Spectral gap of a quantum graph with 14 vertices and 19 wires

The wires are AB, AD, CH, CK, DF, DG, EH, EK, FI, GJ, GM, IL, JK, JL, LN of length 1; AC, BE, BI, FH of length 3. The Hamiltonian is −d²/dx², with ψ continuous and outgoing slopes that add up to zero at each vertex, so λ₁ = 0. Bound the gap λ₂. Then enclose the next levels.

Bounds are rounded outwards (lower ones down, upper ones up). Percentages and ratios come from the printed bounds.

Cutting GM or LN disconnects the graph, so rearrangement compares it only with an interval of the same length 27 (Nicaise): λ₂ ≥ π²/729 ≥ 0.0135.

From above, take ψ linear on each wire, with A = 0, B = −1, C = −9, D = 5, E = −10, F = 5, G = 7, H = −10, I = 9, J = 4, K = −6, L = 10, M = 8, N = 12.

wire | ℓ | ∫ψ′² | ∫ψ | ∫ψ²
AB | 1 | 1 | −1/2 | 1/3
AC | 3 | 27 | −27/2 | 81
AD | 1 | 25 | 5/2 | 25/3
BE | 3 | 27 | −33/2 | 111
BI | 3 | 100/3 | 12 | 73
CH | 1 | 1 | −19/2 | 271/3
CK | 1 | 9 | −15/2 | 57
DF | 1 | 0 | 5 | 25
DG | 1 | 4 | 6 | 109/3
EH | 1 | 0 | −10 | 100
EK | 1 | 16 | −8 | 196/3
FH | 3 | 75 | −15/2 | 75
FI | 1 | 16 | 7 | 151/3
GJ | 1 | 9 | 11/2 | 31
GM | 1 | 1 | 15/2 | 169/3
IL | 1 | 1 | 19/2 | 271/3
JK | 1 | 100 | −1 | 28/3
JL | 1 | 36 | 7 | 52
LN | 1 | 4 | 11 | 364/3
all | 27 | 1156/3 | −1 | 3400/3

With its mean removed, λ₂ ≤ (1156/3)/(3400/3 − (−1)²/27) = 10404/30599 ≤ 0.3401.

On all such functions, ∫ψ′² − 0.33∫ψ² has the diagonal (1.783, 0.8967, 1.783, 2.67, 1.783, 1.783, 2.67, 1.783, 1.783, 2.67, 2.67, 2.67, 0.89, 0.89) and the off-diagonals −1.055 for ℓ = 1 and −0.4983 for ℓ = 3. Of its pivots 1.78, 0.273, 1.33, −0.093, 25.9, 2.08, 2.93, 1.81, 1.98, 2.19, 1.01, 1.49, 0.258, 0.058, one is negative, so these functions' gap exceeds 0.33. The rest of a general ψ vanishes at the vertices, adds its energy without a cross term, and costs at least π²/9. By Cauchy–Schwarz, 1/λ₂ ≤ 1/0.33 + 9/π², so λ₂ ≥ 0.2536. Dividing the wires into equal elements, the same two arguments give:

length | nodes | lower | upper | width/upper | time
1 | 22 | 0.309 | 0.320 | 3.4% | 2 ms
1/2 | 49 | 0.3110 | 0.3136 | 0.83% | 4 ms
1/4 | 103 | 0.31139 | 0.31201 | 0.20% | 10 ms
1/8 | 211 | 0.31147 | 0.31163 | 0.051% | 30 ms

On a wire of length ℓ, a solution of energy k² is fixed by its end values, which allows an exact count. The number of levels below k² is Σ⌊kℓ/π⌋ plus the number of negative Gaussian pivots of the vertex matrix with diagonal Σ cot kℓ and off-diagonals −1/sin kℓ.

Here every kℓ is below π, so only the pivots count.

k | pivots, A to N | count
0.55812 | 3.10, 0.243, 1.23, −11.8, 5.90, 2.78, 4.45, 2.44, 3.16, 3.93, 1.49, 2.53, 0.453, 5.4×10⁻⁵ | 1
0.55813 | 3.10, 0.243, 1.23, −11.8, 5.90, 2.78, 4.45, 2.44, 3.16, 3.93, 1.49, 2.53, 0.453, −0.00013 | 2

The count alone gives 0.311497 ≤ λ₂ ≤ 0.311510, and its lower bound is 23 times the first one.

The same count encloses the next levels, here beside Friedlander's lower bound (nπ/54)² and the levels ((n − 1)π/27)² of an interval, which are no bound in general.

n | Friedlander | interval | lower | upper
3 | 0.0304 | 0.0542 | 0.3863 | 0.3864
4 | 0.0541 | 0.122 | 0.5196 | 0.5197
5 | 0.0846 | 0.217 | 0.5699 | 0.5701
6 | 0.121 | 0.338 | 0.6772 | 0.6773
7 | 0.165 | 0.487 | 1.058 | 1.059
8 | 0.216 | 0.663 | 1.447 | 1.449
9 | 0.274 | 0.866 | 1.703 | 1.704
10 | 0.338 | 1.10 | 1.930 | 1.932
11 | 0.409 | 1.35 | 2.208 | 2.209
12 | 0.487 | 1.64 | 2.694 | 2.696